Raising a lower bound a few operators at a time: 7 electrons in 5 orbitals of Mn(CO)Cl⁻

Mn(CO)Cl⁻, bent to 120°. Bond lengths in Å: Mn–C 1.91; C–O 1.15. We keep 7 electrons in 5 atom-centred combinations of ROHF/def2-SVP orbitals of the doublet, and freeze the other 50. They are 1 = p(C), 2 = p(O), 3 = p(Cl), 4 = d(Mn), 5 = s(Mn).

Let a_p and b_p remove an up and a down electron from orbital p, and E_pq = a_p†a_q + b_p†b_q. Then H = Σ h_pq E_pq + ½ Σ (pq|rs) (E_pq E_rs − δ_qr E_ps) is defined by these rounded integrals, with h_pq = h_qp and (pq|rs) = (qp|rs) = (rs|pq). Any others are set to zero. That can drop small repulsion integrals, apart from their mean field, which we add to h. With that and the rounding, this H is only a model of the active space. Energies are in millihartree.
h11 = −1675, h22 = −1867, h33 = −1642, h44 = −2029, h55 = −1183, h12 = −172, h13 = 15, h14 = 42, h15 = 41, h23 = −5, h24 = −7, h25 = −19, h34 = 40, h35 = −96, h45 = 51
(11|11) = 584, (11|22) = 370, (11|33) = 160, (11|44) = 279, (11|55) = 197, (22|22) = 805, (22|33) = 120, (22|44) = 179, (22|55) = 148, (33|33) = 499, (33|44) = 258, (33|55) = 175, (44|44) = 783, (44|55) = 281, (55|55) = 229
(12|12) = 7, (13|13) = 2, (14|14) = 4, (15|15) = 7, (34|34) = 4, (35|35) = 4, (45|45) = 7
(11|12) = 7, (11|13) = 11, (11|14) = 7, (11|15) = −38, (11|24) = 3, (11|25) = 5, (11|34) = 8, (11|35) = −4, (11|45) = −17, (22|12) = 5, (22|13) = 7, (22|14) = 8, (22|15) = −22, (22|23) = −6, (22|24) = −6, (22|25) = 21, (22|34) = 4, (22|35) = −4, (22|45) = −9, (33|12) = −5, (33|13) = 8, (33|15) = −7, (33|23) = −6, (33|25) = 3, (33|34) = −12, (33|35) = 30, (33|45) = −5, (44|12) = −10, (44|13) = −7, (44|14) = 18, (44|15) = −7, (44|23) = 4, (44|24) = −10, (44|25) = 3, (44|34) = 8, (44|35) = 8, (44|45) = −32, (55|12) = −3, (55|13) = −2, (55|14) = 2, (55|45) = −2
(13|15) = −2, (14|15) = −2

E₀ is the lowest energy of this finite-basis H for 7 electrons with total spin 1/2. ⟨H⟩ is linear in the moments γ_pq = ⟨E_pq⟩ and Γ(pq|rs) = ⟨E_pq E_rs⟩ − δ_qr γ_ps, the spin-free one- and two-electron reduced density matrices (RDMs). As H is real, we can take the state to be real, with γ_pq = γ_qp and Γ(pq|rs) = Γ(rs|pq) = Γ(qp|sr). Minimizing ⟨H⟩ over all values of the moments that meet a chosen set of necessary conditions is a semidefinite program, and gives a lower bound (the variational 2-RDM method, or bootstrap).

Our operators are the excitations E_pq, the triplet excitations M_pq = √6 b_p†a_q, the singlet pairs S_pq = b_q a_p + b_p a_q, the triplet pairs T_pq = √6 a_q a_p, the hole pairs S† and T†, and c_p = √2 a_p and c†. The square roots only clear fractions. Averaging a state over all directions of its spin leaves γ and Γ unchanged, so we always do so, for trial states too. Then γ and Γ determine the averages of our operators' products. Normal ordering gives
⟨E_pq†E_rs⟩ = δ_pr γ_qs + Γ(qp|rs)
⟨M_pq†M_rs⟩ = 3δ_pr γ_qs − Γ(qp|rs) − 2Γ(qs|rp)
⟨S_pq†S_rs⟩ = Γ(pr|qs) + Γ(ps|qr)
⟨T_pq†T_rs⟩ = Γ(pr|qs) − Γ(ps|qr)
For holes, add 2δ_pq w_rs + 2δ_rs w_pq − δ_ps w_rq − δ_rq w_ps to each Γ(pq|rs), where w = δ − γ.

The N-representability conditions that we impose are:
- Sum rules, two for the number of electrons and one for the total spin: Σ γ_pp = 7, Σ_r Γ(pq|rr) = 6γ_pq and Σ Γ(pq|qp) = −12.
- Box bounds: 0 ≤ γ_pp ≤ 2, 0 ≤ Γ(pp|qq) ≤ 4, and any other γ is within ±1 and Γ within ±2.
- ⟨A†A⟩ ≥ 0 for each single operator A above.
- The square O†O has ⟨O†O⟩ ≥ 0 for every real combination O of the operators in a chosen basis, so that their moment matrix ⟨A†B⟩ is positive semidefinite. It has a block for each type of operator, and the constant 1 counts as type E. Complete blocks give the P (S, T), Q (S†, T†) and G (E, M) conditions.

This H is small enough to diagonalize, so we do that first. To make a trial state, we take the main kets of the exact lowest state, and optimize and round their amplitudes. This trial state, which we don't normalize, gives an upper bound. In its kets, pq creates the singlet pair a_p†b_q† + a_q†b_p†, pp creates a_p†b_p†, and a lone p creates a_p†.
ψ = 200|22 33 44 5⟩ + 131|12 33 44 5⟩ − 116|14 22 33 5⟩ + 95|22 33 44 1⟩ + 62|11 24 33 5⟩ − 54|11 33 44 2⟩ + 45|11 33 44 5⟩ − 41|13 22 44 5⟩ − 38|22 44 55 3⟩ + 27|11 22 33 4⟩ − 24|12 44 55 3⟩ + 19|14 22 55 3⟩ − 19|15 22 44 3⟩ + 15|11 22 33 5⟩ − 12|11 22 34 5⟩ + 12|11 23 44 5⟩ − 12|22 33 55 4⟩ − 11|11 24 55 3⟩ − 11|11 35 44 2⟩ − 11|15 22 33 4⟩ − 10|12 33 55 4⟩ − 8|11 44 55 3⟩ − 7|11 33 45 2⟩ + 7|22 44 55 1⟩ + 6|11 22 44 3⟩ − 5|11 22 45 3⟩ − 4|11 33 55 4⟩ − 4|11 44 55 2⟩ − 4|22 34 55 1⟩ − 3|11 22 55 3⟩ + 3|11 34 55 2⟩
Its energy is U ≈ −7133.730, and its correlation energy, counted from the determinant of its most occupied natural orbitals, is 21. The orbitals hold 0.80, 1.60, 1.94, 1.72 and 0.94 electrons. By the gap we mean U minus the lower bound, and by a gain or loss a rise or fall of the lower bound. We also solve with complete blocks beforehand, and use that bound and E₀ to judge our progress and decide when to stop.

We start with the operators that act only within orbitals {1, 2}, {3} or {4, 5}:
Complete blocks: c, c†
Block E: 1, E11, E12, E21, E22, E33, E44, E45, E54, E55
Block M: M11, M12, M21, M22, M33, M44, M45, M54, M55
Block S: S11, S12, S22, S33, S44, S45, S55
Block S†: S11†, S12†, S22†, S33†, S44†, S45†, S55†
Block T: T12, T45
Block T†: T12†, T45†
The bound is then −8141.

At each step we look for single operators or small groups that would rule out the current minimizer, and shortlist them, mainly by cheap estimates that use ψ. We try each candidate by solving again, and keep the one that raises the bound most per operator. Those that we show or work through are picked afterwards: the winner, and a sample that favours large gains and violations. Choices are made before rounding, and ties or very near ties are broken arbitrarily. Gains, losses and computed bounds follow from the rounded gaps, so a very small gain or loss shows as zero. Moments, matrix entries, weights and other diagnostics are each rounded from unrounded values, so they can disagree in the last digits, or show as zero when small. Numbers are computed in floating point unless they are called proved. Proved bounds are rounded outwards, and the windows between them come from the printed numbers, as do percentages. By the minimizer we mean the optimal moments, taken near their analytic centre if they aren't unique.

In tables, O combines the new operators, and perhaps some already in the basis, so that its square has a negative average at the minimizer.

Steps 1 to 12, showing only what we keep:
step | gap | add | O | ⟨O†O⟩ | in ψ | gain
1 | 1007 | E53 | E53 − 0.9 E55 + 0.7 E33 | −5.8 | 1.1 | 192
2 | 815 | E15 | E15 − 0.8 E11 + 0.7 E55 | −5.7 | 0.47 | 183
3 | 632 | E31 | E31 + 0.7 E33 − 0.7 E44 | −5.8 | 0.19 | 135
4 | 497 | E43 | E43 + 0.8 E44 − 0.7 E33 | −5.7 | 0.29 | 113
5 | 384 | E41 | E41 + 0.8 E44 − 0.6 E33 | −6.5 | 0.25 | 93
6 | 290.5 | E25 | E25 + 0.7 E11 − 0.7 E55 | −5.2 | 0.29 | 86.8
7 | 203.7 | E24 | E24 + 0.7 E11 − 0.6 E22 | −4.9 | 1.0 | 67.6
8 | 136.1 | E32 | E32 − 0.7 E33 + 0.7 E44 | −5.4 | 0.20 | 60.0
9 | 76.1 | E14 | E14 + 0.9 E24 + 0.8 E11 | −0.85 | 0.40 | 22.4
10 | 53.7 | E13 | E15 − 0.9 E13 | −2.6 | 1.3 | 16.4
11 | 37.3 | S34† | S34† + 0.9 S45† | −1.0 | 0.08 | 7.6
12 | 29.69 | E42 | E42 − 0.7 E12 − 0.5 E43 + 0.4 E15 | −0.41 | 0.22 | 6.73

The dual solution is a certificate: it writes ⟨H⟩ as the bound plus nonnegative terms, such as weighted squares. A term's slack is its value in ψ, so the slacks add up to the gap and show where the bound, or ψ, falls short. In a tight certificate, an operator's square can therefore have a large weight only if the operator nearly annihilates ψ. A certificate's split into squares isn't unique, so squares that we quote in different places can come from different splits.

Step 13. The gap is 22.96. We try 49 candidates, and show 10.
Slack in each block or other part of the certificate, leaving out any that rounds to zero: single operators 0.3, E 14.8, M 1.5, S 1.7, S† 2.6, c 1.6, c† 0.5.
Terms with most slack, taking at most one from each block: the square of E22 + 0.87 E11 + 0.25 E14 − 2.04 + … with weight 86 has 6; the square of S44† + 0.58 S12† + 0.54 S22† + 0.32 S11† + … with weight 70 has 2.1.
(a) The minimizer has Γ(12|23) = −0.09 (0.19 in ψ; coefficient 0 in ⟨H⟩) and γ13 = −0.22 (−0.15 in ψ; coefficient 30 in ⟨H⟩, counting every term with this moment). For A = T12† and B = T23†,
⟨A†A⟩ = 6 − 3γ11 − 3γ22 + Γ(11|22) − Γ(12|21) = 0.00
⟨A†B⟩ = 3γ13 + Γ(12|23) − Γ(13|22) = −0.37, ⟨B†B⟩ = 6 − 3γ22 − 3γ33 + Γ(22|33) − Γ(23|32) = 0
So O = A + B has ⟨O†O⟩ = −0.74, against 0.022 in ψ.
Adding T23† gains 1.51.
(b) The minimizer has Γ(13|51) = −0.58 (−0.12 in ψ; coefficient −4 in ⟨H⟩), γ11 = 0.89, Γ(13|31) = −0.82 and Γ(15|51) = −0.56. For O = E31 + 0.8 E51,
⟨O†O⟩ = [γ11 + Γ(13|31)] + 0.64[γ11 + Γ(15|51)] + 1.6Γ(13|51) = 0.07 + 0.21 − 0.93 = −0.65, against 0.13 in ψ.
Adding E51 gains 2.89.
(c) The minimizer has Γ(13|35) = −0.73 (−0.24 in ψ; coefficient 0 in ⟨H⟩). For A = M33, B = M15 and C = M45,
⟨A†A⟩ = 3γ33 − 3Γ(33|33) = 0.26
⟨A†B⟩ = −2Γ(13|35) − Γ(15|33) = 0.99, ⟨B†B⟩ = 3γ55 − 2Γ(11|55) − Γ(15|51) = 1.75
⟨A†C⟩ = −Γ(33|45) − 2Γ(34|53) = 0.04, ⟨B†C⟩ = −2Γ(14|55) − Γ(15|54) = 1.04, ⟨C†C⟩ = 3γ55 − 2Γ(44|55) − Γ(45|54) = 0.59
So O = A − 0.8B + 0.7C has ⟨O†O⟩ = −1.0, against 0.59 in ψ.
Adding M15 gains 2.12.
Gains from other candidates: E35 → 2.78; M23 → 1.09; M35 → 0.63; M51 → 1.15; S13† → 2.36; S14† → 2.17; T13† → 0.57.
We keep E51, which moves an electron from p(C) to s(Mn). The new certificate has E51 in the square of E31 + 0.81 E51 − 0.51 E15 − 0.47 E12 + …, with weight 4.8.

Step 14. The gap is 20.07. We try 49 candidates, and show 13.
(a) The minimizer has Γ(13|35) = −0.65 (−0.24 in ψ; coefficient 0 in ⟨H⟩), γ11 = 0.88, γ15 = 0.26, γ55 = 0.99, Γ(13|31) = −0.78 and Γ(35|53) = −0.97. For O = E35 + 0.9 E31,
⟨O†O⟩ = [γ55 + Γ(35|53)] + 0.81[γ11 + Γ(13|31)] + 1.8[γ15 + Γ(13|35)] = 0.02 + 0.08 − 0.70 = −0.60, against 0.054 in ψ.
Adding E35 gains 2.93.
(b) The minimizer has Γ(23|34) = 0 (−0.30 in ψ; coefficient 0 in ⟨H⟩) and Γ(33|44) = 3.07 (3.34 in ψ). For A = S23† and B = S34†,
⟨A†A⟩ = 2 − γ22 − γ33 + Γ(22|33) + Γ(23|32) = 0.00
⟨A†B⟩ = −γ24 + Γ(23|34) + Γ(24|33) = 0.27, ⟨B†B⟩ = 2 − γ33 − γ44 + Γ(33|44) + Γ(34|43) = 0.02
So O = A − B has ⟨O†O⟩ = −0.52, against 0.048 in ψ.
Adding S23† gains 1.89.
(c) The minimizer has Γ(12|23) = −0.04 (0.19 in ψ; coefficient 0 in ⟨H⟩). For A = M31, B = M22 and C = M12,
⟨A†A⟩ = 3γ11 − 2Γ(11|33) − Γ(13|31) = 0.08
⟨A†B⟩ = −2Γ(12|23) − Γ(13|22) = 0.44, ⟨B†B⟩ = 3γ22 − 3Γ(22|22) = 1.12
⟨A†C⟩ = −3Γ(12|13) = 0.19, ⟨B†C⟩ = −3Γ(12|22) = −1.70, ⟨C†C⟩ = 3γ22 − 2Γ(11|22) − Γ(12|21) = 2.63
So O = A − 0.9B − 0.6C has ⟨O†O⟩ = −0.92, against 0.070 in ψ.
Adding M31 gains 1.10.
Gains from other candidates: E23 → 2.49; M15 → 1.84; M35 → 0.14; M41 → 0.35; M51 → 0.49; M53 → 1.44; S14† → 2.60; S24† → 1.86; S35† → 1.42; T23† → 1.57.
We keep E35, which moves an electron from s(Mn) to p(Cl).

Step 15. The gap is 17.14. We try 48 candidates, and show 13.
Terms with most slack: the square of E22 + 0.9 E11 + 0.4 E14 − 1.36 + … with weight 61 has 4.9; the square of S44† + 0.57 S12† + 0.39 S22† + 0.33 S11† + … with weight 80 has 1.7.
(a) The minimizer has Γ(23|52) = 0 (−0.19 in ψ; coefficient 0 in ⟨H⟩) and Γ(13|52) = 0.06 (−0.06 in ψ; coefficient 0 in ⟨H⟩). For A = M35, B = M22 and C = M12,
⟨A†A⟩ = 3γ55 − 2Γ(33|55) − Γ(35|53) = 0.14
⟨A†B⟩ = −Γ(22|35) − 2Γ(23|52) = −0.41, ⟨B†B⟩ = 3γ22 − 3Γ(22|22) = 1.13
⟨A†C⟩ = −Γ(12|53) − 2Γ(13|52) = −0.28, ⟨B†C⟩ = −3Γ(12|22) = −1.71, ⟨C†C⟩ = 3γ22 − 2Γ(11|22) − Γ(12|21) = 2.64
So O = A + 0.9B + 0.6C has ⟨O†O⟩ = −0.92, against 0.11 in ψ.
Adding M35 gains 0.85.
(b) The minimizer has Γ(14|45) = −0.39 (−0.26 in ψ; coefficient 0 in ⟨H⟩) and γ55 = 1.00 (0.94 in ψ). For A = S45†, B = S14†, C = S55† and D = S11†,
⟨A†A⟩ = 2 − γ44 − γ55 + Γ(44|55) + Γ(45|54) = 0.19
⟨A†B⟩ = −γ15 + Γ(14|45) + Γ(15|44) = −0.20, ⟨B†B⟩ = 2 − γ11 − γ44 + Γ(11|44) + Γ(14|41) = 0.56
⟨A†C⟩ = −2γ45 + 2Γ(45|55) = −0.26, ⟨B†C⟩ = 2Γ(15|45) = −0.12, ⟨C†C⟩ = 4 − 4γ55 + 2Γ(55|55) = 0.37
⟨A†D⟩ = 2Γ(14|15) = −0.02, ⟨B†D⟩ = −2γ14 + 2Γ(11|14) = 0.74, ⟨C†D⟩ = 2Γ(15|15) = −0.04, ⟨D†D⟩ = 4 − 4γ11 + 2Γ(11|11) = 1.05
So O = A + 0.9B + 0.7C − 0.5D has ⟨O†O⟩ = −0.41, against 0.018 in ψ.
Adding S14† gains 2.97.
Gains from other candidates: E23 → 2.43; E52 → 2.81; M23 → 1.19; M31 → 1.35; S13, S24 and S25 → 1.33; S14 → 0.73; S23 → 1.20; S24† → 1.73; T14, T24 and T34 → 0.81; T23† → 1.42; T34† → 0.52.
We keep S14†, which puts a singlet pair into p(C) and d(Mn). The operator S14† − 0.5 S11† puts an electron into the bonding combination of d(Mn) and p(C), φ4 − 0.5φ1 (where φ_p is orbital p), which already holds 1.97 electrons. So its square averages to only 0.0065 in ψ, against 0.39 for S14† alone. The new certificate has S14† in the square of S12† + 0.95 S44† + 0.72 S11† − 0.26 S14† + …, with weight 36, and its cross terms with S14† supply 63 of the coefficient 84 of γ14 in ⟨H⟩.

Step 16. The gap is 14.17. We try 46 candidates, and show 8.
Slack by part: E 10.1, M 1.3, S 1.3, S† 1.2, c† 0.3.
The off-diagonal moments that lower the minimizer's energy most, relative to ψ, are γ35 = 0.248 (0.224 in ψ; coefficient −192 in ⟨H⟩), γ34 = −0.120 (−0.087 in ψ; coefficient 80 in ⟨H⟩), Γ(22|25) = −0.15 (−0.10 in ψ; coefficient 42 in ⟨H⟩) and Γ(11|34) = −0.23 (−0.11 in ψ; coefficient 16 in ⟨H⟩).
add | O | ⟨O†O⟩ | in ψ | gain
E23 | E23 + 0.7 E13 − 0.7 E25 − 0.6 E43 | −0.62 | 0.13 | 2.03
E52 | E51 − 0.7 E52 + 0.4 E54 − 0.4 E55 | −0.25 | 0.084 | 1.96
M31 | M31 − 0.9 M22 − 0.6 M12 | −0.92 | 0.070 | 1.23
S14 | S11 − 0.8 S12 + 0.4 S14 + 0.2 S22 + 0.14 S44 | −0.028 | 0.057 | 0.26
S13† | S44† − 0.9 S13† | −0.61 | 0.019 | 1.11
S15† | S22† − 0.9 S15† + 0.7 S12† − 0.7 S55† | −0.36 | 0.054 | 1.03
T23† | T12† + 0.9 T23† | −0.51 | 0.018 | 1.53
T34† | T34† − 0.3 T45† | −0.034 | 0.0055 | 0.40
We keep E23, which moves an electron from p(Cl) to p(O). The operator E23 + 0.6 E13 puts an electron into the bonding combination of p(O) and p(C), φ2 + 0.6φ1, which already holds 1.99 electrons. So its square averages to only 0.020 in ψ, against 0.40 for E23 alone. The new certificate has E23 in the square of E44 + 0.88 E11 + 0.82 E23 + 0.64 E13 − 2.75 + …, with weight 12.

Step 17. The gap is 12.14. We try 46 candidates, and show 10.
Terms with most slack: the square of E22 + 0.99 E11 − 0.43 E15 − 1.85 + … with weight 61 has 3.7; the square of S12 − 0.95 S11 − 0.38 S22 − 0.09 S45 + … with weight 29 has 1.3; the square of S44† + 0.75 S12† + 0.51 S22† + 0.48 S11† + … with weight 64 has 1.0.
add | O | ⟨O†O⟩ | in ψ | gain
E34 | E34 + 0.7 E21 + 0.5 E24 − 0.4 E22 | −0.33 | 0.082 | 0.97
E52 | E32 + 0.7 E52 − 0.6 E51 | −0.27 | 0.12 | 2.47
M24 | M21 + 0.5 M11 + 0.5 M24 + 0.4 M44 + 0.2 M22 + 0.1 M55 | −0.023 | 0.050 | 0.25
M35 | M35 + 0.4 M21 − 0.3 M22 + 0.3 M55 | −0.19 | 0.11 | 1.52
S14 | S11 − 0.8 S12 + 0.4 S14 + 0.24 S22 + 0.13 S44 | −0.034 | 0.051 | 0.29
S15, S25 | S15 − 0.7 S25 + 0.4 S45 | −0.17 | 0.044 | 0.79
S13† | S44† − 0.9 S13† | −0.57 | 0.019 | 0.67
S23† | S23† + S44† | −0.43 | 0.006 | 1.01
S25† | S22† + 0.8 S25† + 0.5 S12† | −0.17 | 0.11 | 0.83
T13† | T13† + 0.5 T45† | −0.020 | 0.012 | 0.02
We keep E52, which moves an electron from p(O) to s(Mn).

Step 18. The gap is 9.67. We try 45 candidates, and show 8.
(a) The minimizer has Γ(12|34) = −0.25 (−0.04 in ψ; coefficient 0 in ⟨H⟩), Γ(13|34) = 0.47 (0.54 in ψ; coefficient 0 in ⟨H⟩), γ44 = 1.66 (1.72 in ψ), γ11 = 0.85, γ14 = −0.56, Γ(12|21) = −0.20, Γ(12|31) = −0.15, Γ(13|31) = −0.79 and Γ(34|43) = −1.58. For O = E34 + 0.9 E31 + 0.5 E21,
⟨O†O⟩ = [γ44 + Γ(34|43)] + 0.81[γ11 + Γ(13|31)] + 0.25[γ11 + Γ(12|21)] + 1.8[γ14 + Γ(13|34)] + Γ(12|34) + 0.9Γ(12|31) = 0.08 + 0.05 + 0.16 − 0.16 − 0.25 − 0.14 = −0.26, against 0.084 in ψ.
Adding E34 gains 1.10.
(b) The minimizer has Γ(14|34) = 0.19 (0.01 in ψ; coefficient 0 in ⟨H⟩) and Γ(44|44) = 1.31 (1.45 in ψ). For A = S44† and B = S13†,
⟨A†A⟩ = 4 − 4γ44 + 2Γ(44|44) = 0.00
⟨A†B⟩ = 2Γ(14|34) = 0.37, ⟨B†B⟩ = 2 − γ11 − γ33 + Γ(11|33) + Γ(13|31) = 0.06
So O = A − 0.9B has ⟨O†O⟩ = −0.62, against 0.019 in ψ.
Adding S13† gains 0.74.
(c) The minimizer has Γ(44|44) = 1.31 (1.45 in ψ) and Γ(24|54) = −0.03 (0.01 in ψ; coefficient 0 in ⟨H⟩). For A = S25†, B = S44† and C = S45†,
⟨A†A⟩ = 2 − γ22 − γ55 + Γ(22|55) + Γ(25|52) = 0.14
⟨A†B⟩ = 2Γ(24|54) = −0.062, ⟨B†B⟩ = 4 − 4γ44 + 2Γ(44|44) = 0.00
⟨A†C⟩ = −γ24 + Γ(24|55) + Γ(25|54) = −0.18, ⟨B†C⟩ = −2γ45 + 2Γ(44|45) = 0.00, ⟨C†C⟩ = 2 − γ44 − γ55 + Γ(44|55) + Γ(45|54) = 0.18
So O = A + B + 0.7C has ⟨O†O⟩ = −0.15, against 0.062 in ψ.
Adding S25† gains 0.77.
Gains from other candidates: M23 → 0.62; M34 and M42 → 1.06; M41 → 0.55; S24† → 0.96; T34† → 0.56.
We keep E34, which moves an electron from d(Mn) to p(Cl). Since E34 puts an electron into the nearly full p(Cl), it nearly annihilates ψ, and its square averages to only 0.058 there. The new certificate has E34 in the square of E55 + 0.91 E44 − 0.37 E34 − 4.32 + …, with weight 59.

Step 19. The gap is 8.57. We try 44 candidates, and show 13.
Terms with most slack: the square of E11 + 0.91 E22 + 0.34 E14 − 2.26 + … with weight 95 has 3.1; the square of S12 − 0.95 S11 − 0.37 S22 − 0.1 S45 + … with weight 28 has 1.3; the square of S44† + 0.68 S12† + 0.55 S22† + 0.43 S11† + … with weight 63 has 0.9.
(a) The minimizer has Γ(44|44) = 1.34 (1.45 in ψ) and Γ(24|54) = −0.020 (0.006 in ψ; coefficient 0 in ⟨H⟩). For A = S25†, B = S44† and C = S45†,
⟨A†A⟩ = 2 − γ22 − γ55 + Γ(22|55) + Γ(25|52) = 0.14
⟨A†B⟩ = 2Γ(24|54) = −0.041, ⟨B†B⟩ = 4 − 4γ44 + 2Γ(44|44) = 0.00
⟨A†C⟩ = −γ24 + Γ(24|55) + Γ(25|54) = −0.182, ⟨B†C⟩ = −2γ45 + 2Γ(44|45) = 0.006, ⟨C†C⟩ = 2 − γ44 − γ55 + Γ(44|55) + Γ(45|54) = 0.17
So O = A + 0.9B + 0.8C has ⟨O†O⟩ = −0.11, against 0.050 in ψ.
Adding S25† gains 0.88.
(b) The minimizer has Γ(33|44) = 3.22 (3.34 in ψ) and Γ(34|43) = −1.60 (−1.66 in ψ; coefficient 4 in ⟨H⟩). For A = T34† and B = T45†,
⟨A†A⟩ = 6 − 3γ33 − 3γ44 + Γ(33|44) − Γ(34|43) = 0.005
⟨A†B⟩ = 3γ35 + Γ(34|45) − Γ(35|44) = 0.093, ⟨B†B⟩ = 6 − 3γ44 − 3γ55 + Γ(44|55) − Γ(45|54) = 0.39
So O = A − 0.2B has ⟨O†O⟩ = −0.017, against 0.0003 in ψ.
Adding T34† gains 0.36.
(c) The minimizer has γ44 = 1.67 (1.72 in ψ) and Γ(14|44) = −0.55 (−0.51 in ψ; coefficient 36 in ⟨H⟩). For A = M44, B = M14 and C = M54,
⟨A†A⟩ = 3γ44 − 3Γ(44|44) = 0.983
⟨A†B⟩ = −3Γ(14|44) = 1.654, ⟨B†B⟩ = 3γ44 − 2Γ(11|44) − Γ(14|41) = 2.72
⟨A†C⟩ = −3Γ(44|45) = −0.54, ⟨B†C⟩ = −Γ(14|45) − 2Γ(15|44) = −0.51, ⟨C†C⟩ = 3γ44 − 2Γ(44|55) − Γ(45|54) = 2.72
So O = A − 0.6B + 0.1C has ⟨O†O⟩ = −0.042, against 0.050 in ψ.
Adding M14 gains 0.79.
Gains from other candidates: M13 → 0.46; M14, M24 and M42 → 1.08; M35 → 0.14; M53 → 0.37; S14 and S15 → 1.33; S14, S15 and S25 → 1.34; S15 → 0.16; S23 → 0.16; S15† → 0.93; S35† → 0.16.
We keep S15†, which puts a singlet pair into p(C) and s(Mn). The operator S15† − 2.2 S45† puts an electron into the bonding combination of p(C) and d(Mn), φ1 − 2.2φ4, which already holds 1.97 electrons. So its square averages to only 0.10 in ψ, against 0.58 for S15† alone. The new certificate has S15† in the square of S45† − 0.32 S15† + 0.28 S55† + 0.24 S12† + …, with weight 33, and its cross terms with S15† supply 21 of the coefficient 84 of γ14 in ⟨H⟩.

Step 20. The gap is 7.64. We try 43 candidates, and show 6.
Slack by part: E 4.9, M 0.3, S 1.2, S† 1.2.
Off the diagonal, the energy is lowered most by γ35 = 0.234 (0.224 in ψ; coefficient −192 in ⟨H⟩), γ14 = −0.557 (−0.539 in ψ; coefficient 84 in ⟨H⟩) and γ34 = −0.104 (−0.087 in ψ; coefficient 80 in ⟨H⟩).
add | O | ⟨O†O⟩ | in ψ | gain
M14 | M44 − 0.6 M14 + 0.1 M54 | −0.026 | 0.050 | 0.48
M42 | M21 + 0.7 M22 + 0.6 M11 + 0.6 M12 − 0.6 M42 | −0.012 | 0.012 | 0.06
S14, S24 | S11 − 0.9 S12 + 0.6 S14 + 0.3 S22 − 0.2 S24 + 0.2 S44 | −0.10 | 0.030 | 1.30
S25† | S25† + 0.9 S45† + 0.1 S12† | −0.041 | 0.021 | 0.47
T15† | T12† − 0.9 T45† + 0.4 T15† | −0.011 | 0.035 | 0.02
T34† | T34† − 0.2 T45† | −0.022 | 0.0003 | 0.60
We keep S14 and S24. The new certificate has S24 in the square of S12 − S11 − 0.4 S22 + 0.19 S24 + …, with weight 26, and its cross terms with S24 supply 10 of the coefficient 16 of Γ(14|22) in ⟨H⟩.

Step 21. The gap is 6.34. We try 41 candidates, and show 11.
(a) The minimizer has Γ(33|44) = 3.25 (3.34 in ψ) and Γ(34|43) = −1.61 (−1.66 in ψ; coefficient 4 in ⟨H⟩). For A = T34† and B = T45†,
⟨A†A⟩ = 6 − 3γ33 − 3γ44 + Γ(33|44) − Γ(34|43) = 0
⟨A†B⟩ = 3γ35 + Γ(34|45) − Γ(35|44) = 0.086, ⟨B†B⟩ = 6 − 3γ44 − 3γ55 + Γ(44|55) − Γ(45|54) = 0.37
So O = A − 0.2B has ⟨O†O⟩ = −0.020, against 0.0003 in ψ.
Adding T34† gains 0.50.
(b) The minimizer has γ11 = 0.831 (0.804 in ψ) and Γ(12|14) = −0.224 (−0.208 in ψ; coefficient 0 in ⟨H⟩). For A = S11†, B = S12† and C = S24†,
⟨A†A⟩ = 4 − 4γ11 + 2Γ(11|11) = 1.158
⟨A†B⟩ = −2γ12 + 2Γ(11|12) = −0.800, ⟨B†B⟩ = 2 − γ11 − γ22 + Γ(11|22) + Γ(12|21) = 0.552
⟨A†C⟩ = 2Γ(12|14) = −0.448, ⟨B†C⟩ = −γ14 + Γ(12|24) + Γ(14|22) = 0.270, ⟨C†C⟩ = 2 − γ22 − γ44 + Γ(22|44) + Γ(24|42) = 0.185
So O = A + B + 0.9C has ⟨O†O⟩ = −0.061, against 0.0042 in ψ.
Adding S24† gains 1.06.
(c) The minimizer has Γ(44|44) = 1.37 (1.45 in ψ) and Γ(25|55) = 0.040 (0.010 in ψ; coefficient 0 in ⟨H⟩). For A = S25†, B = S44† and C = S55†,
⟨A†A⟩ = 2 − γ22 − γ55 + Γ(22|55) + Γ(25|52) = 0.152
⟨A†B⟩ = 2Γ(24|54) = 0.024, ⟨B†B⟩ = 4 − 4γ44 + 2Γ(44|44) = 0.00
⟨A†C⟩ = −2γ25 + 2Γ(25|55) = 0.263, ⟨B†C⟩ = 2Γ(45|45) = −0.011, ⟨C†C⟩ = 4 − 4γ55 + 2Γ(55|55) = 0.40
So O = A − 0.8B − 0.6C has ⟨O†O⟩ = −0.069, against 0.016 in ψ.
Adding S25† gains 0.81.
Gains from other candidates: M32 → 0.03; M41 → 0.35; M43 → 0.16; M53 → 0.29; S23 → 0.14; S23 and S25 → 0.53; S13† → 0.24; T15† → 0.22.
We keep S24†, which puts a singlet pair into p(O) and d(Mn). The new certificate has S24† in the square of S11† + 0.93 S12† − 0.51 S22† + 0.35 S24† − 0.2 S14† + …, with weight 38, and its cross terms with S24† supply −5.5 of the coefficient −20 of Γ(12|44) in ⟨H⟩.

Step 22. The gap is 5.28. We try 40 candidates, and show 11.
Slack by part: E 3.4, M 0.3, S 0.7, S† 0.9.
Terms with most slack: the square of E11 + 0.88 E22 − 0.52 E41 − 2.37 + … with weight 87 has 1.4; the square of S11 − S12 + 0.52 S14 + 0.4 S22 + … with weight 27 has 0.7.
(a) The minimizer has Γ(25|55) = 0.040 (0.010 in ψ; coefficient 0 in ⟨H⟩) and γ55 = 0.959 (0.936 in ψ). For A = S25†, B = S55† and C = S12†,
⟨A†A⟩ = 2 − γ22 − γ55 + Γ(22|55) + Γ(25|52) = 0.163
⟨A†B⟩ = −2γ25 + 2Γ(25|55) = 0.274, ⟨B†B⟩ = 4 − 4γ55 + 2Γ(55|55) = 0.40
⟨A†C⟩ = −γ15 + Γ(12|25) + Γ(15|22) = −0.12, ⟨B†C⟩ = 2Γ(15|25) = 0.01, ⟨C†C⟩ = 2 − γ11 − γ22 + Γ(11|22) + Γ(12|21) = 0.55
So O = A − 0.6B + 0.2C has ⟨O†O⟩ = −0.050, against 0.011 in ψ.
Adding S25† gains 0.61.
(b) The minimizer has Γ(44|44) = 1.38 (1.45 in ψ) and Γ(24|34) = 0.008 (−0.004 in ψ; coefficient 0 in ⟨H⟩). For A = S44†, B = S23† and C = S12†,
⟨A†A⟩ = 4 − 4γ44 + 2Γ(44|44) = 0.004
⟨A†B⟩ = 2Γ(24|34) = 0.016, ⟨B†B⟩ = 2 − γ22 − γ33 + Γ(22|33) + Γ(23|32) = 0.009
⟨A†C⟩ = 2Γ(14|24) = −0.04, ⟨B†C⟩ = −γ13 + Γ(12|23) + Γ(13|22) = 0.05, ⟨C†C⟩ = 2 − γ11 − γ22 + Γ(11|22) + Γ(12|21) = 0.55
So O = A − 0.9B + 0.2C has ⟨O†O⟩ = −0.030, against 0.0056 in ψ.
Adding S23† gains 0.22.
Gains from other candidates: M24 → 0.03; M41 → 0.10; M43 → 0.10; M53 → 0.29; S13 and S15 → 0.29; S15 and S25 → 0.38; S15, S25 and S35 → 0.46; T23† → 0.03; T34† → 0.34.
We keep S25†, which puts a singlet pair into p(O) and s(Mn). The operator S25† + 1.2 S45† puts an electron into the combination of orbitals φ2 + 1.2φ4, which already holds 1.97 electrons. So its square averages to only 0.034 in ψ, against 0.19 for S25† alone. The new certificate has S25† in the square of S25† + 0.61 S12† − 0.37 S55† + 0.3 S45† + …, with weight 14, and its cross terms with S25† supply −8.5 of the coefficient −14 of γ24 in ⟨H⟩.

With 23 operators added, the bound is −7138.40 and the gap is 4.67. We stop here to keep the program small.

Gains from completing one block: M → 2.42; S → 1.09; S† → 0.69; T → 0.00; T† → 0.85.
Completing every block, which gives all of P, Q and G, would leave a gap of 1.355. Adding the T1 and T2 conditions as well, ⟨O†O + OO†⟩ ≥ 0 for every cubic O, would leave 0.168.

To see which of the first 18 choices still matter, we take each out of the final basis in turn:
operators | gain when added | loss if removed now
E53 | 192 | 3.08
E15 | 183 | 6.77
E31 | 135 | 5.12
E43 | 113 | 0.87
E41 | 93 | 5.00
E25 | 86.8 | 1.34
E24 | 67.6 | 0.65
E32 | 60.0 | 1.09
E14 | 22.4 | 1.29
E13 | 16.4 | 2.23
S34† | 7.6 | 0.64
E42 | 6.73 | 1.47
E51 | 2.89 | 3.98
E35 | 2.93 | 4.09
S14† | 2.97 | 1.67
E23 | 2.03 | 1.46
E52 | 2.47 | 3.22
E34 | 1.10 | 0.37

Call an orbital full if it holds over 1.5 electrons in ψ, empty if under 0.5, and otherwise half-full. This is what the bound loses when a whole class of operators is taken out of the basis, leaving aside the constant and any linear operators:
block | takes electrons from | puts them into | operators | loss
E | half-full | half-full | 4 | 176.8
E | full | half-full | 6 | 26.0
E | half-full | full | 6 | 26.8
E | full | full | 9 | 339
M | half-full | half-full | 2 | 0.17
M | full | half-full | 2 | 0.10
M | half-full | full | 2 | 0.19
M | full | full | 3 | 0.22
S | half-full, half-full | – | 2 | 4.68
S | full, half-full | – | 3 | 4.68
S | full, full | – | 4 | 4.36
S† | – | half-full, half-full | 3 | 4.38
S† | – | full, half-full | 4 | 11.07
S† | – | full, full | 5 | 11.98
T | full, half-full | – | 2 | 0.00
T† | – | full, half-full | 2 | 0.01

The sum-of-squares certificate for the conditions that we chose, rounded to rational numbers and verified in exact arithmetic, proves E₀ ≥ −7138.41. These are some of its main squares:
weight | operator | slack
210 | E11 + 0.73 E22 + 0.61 E44 − 3.46 + … | 0.57
68 | S12† + 0.77 S11† + 0.21 S24† + 0.11 S25† + … | 0.08
51 | E55 + 0.83 E44 + 0.43 E22 − 2.81 + … | 0.42
38 | E21 − 0.96 E22 + 0.59 E41 + 0.85 + … | 0.44
30 | S12 − S11 − 0.5 S14 − 0.39 S22 + … | 0.76
12 | M22 + 0.84 M11 + 0.8 M21 + 0.44 M44 + … | 0.25
The operator S12† + 0.6 S11† puts an electron into the bonding combination of p(O) and p(C), φ2 + 0.6φ1, which already holds 1.99 electrons. So its square averages to only 0.0040 in ψ, against 0.55 for S12† alone.

With the trial state, we have proved −7138.41 ≤ E₀ ≤ −7133.73, a window of 4.68, or 22% of ψ's correlation energy. Our earlier diagonalization gave E₀ ≈ −7133.89, so the lower bound is off by 4.52 and the upper by 0.16.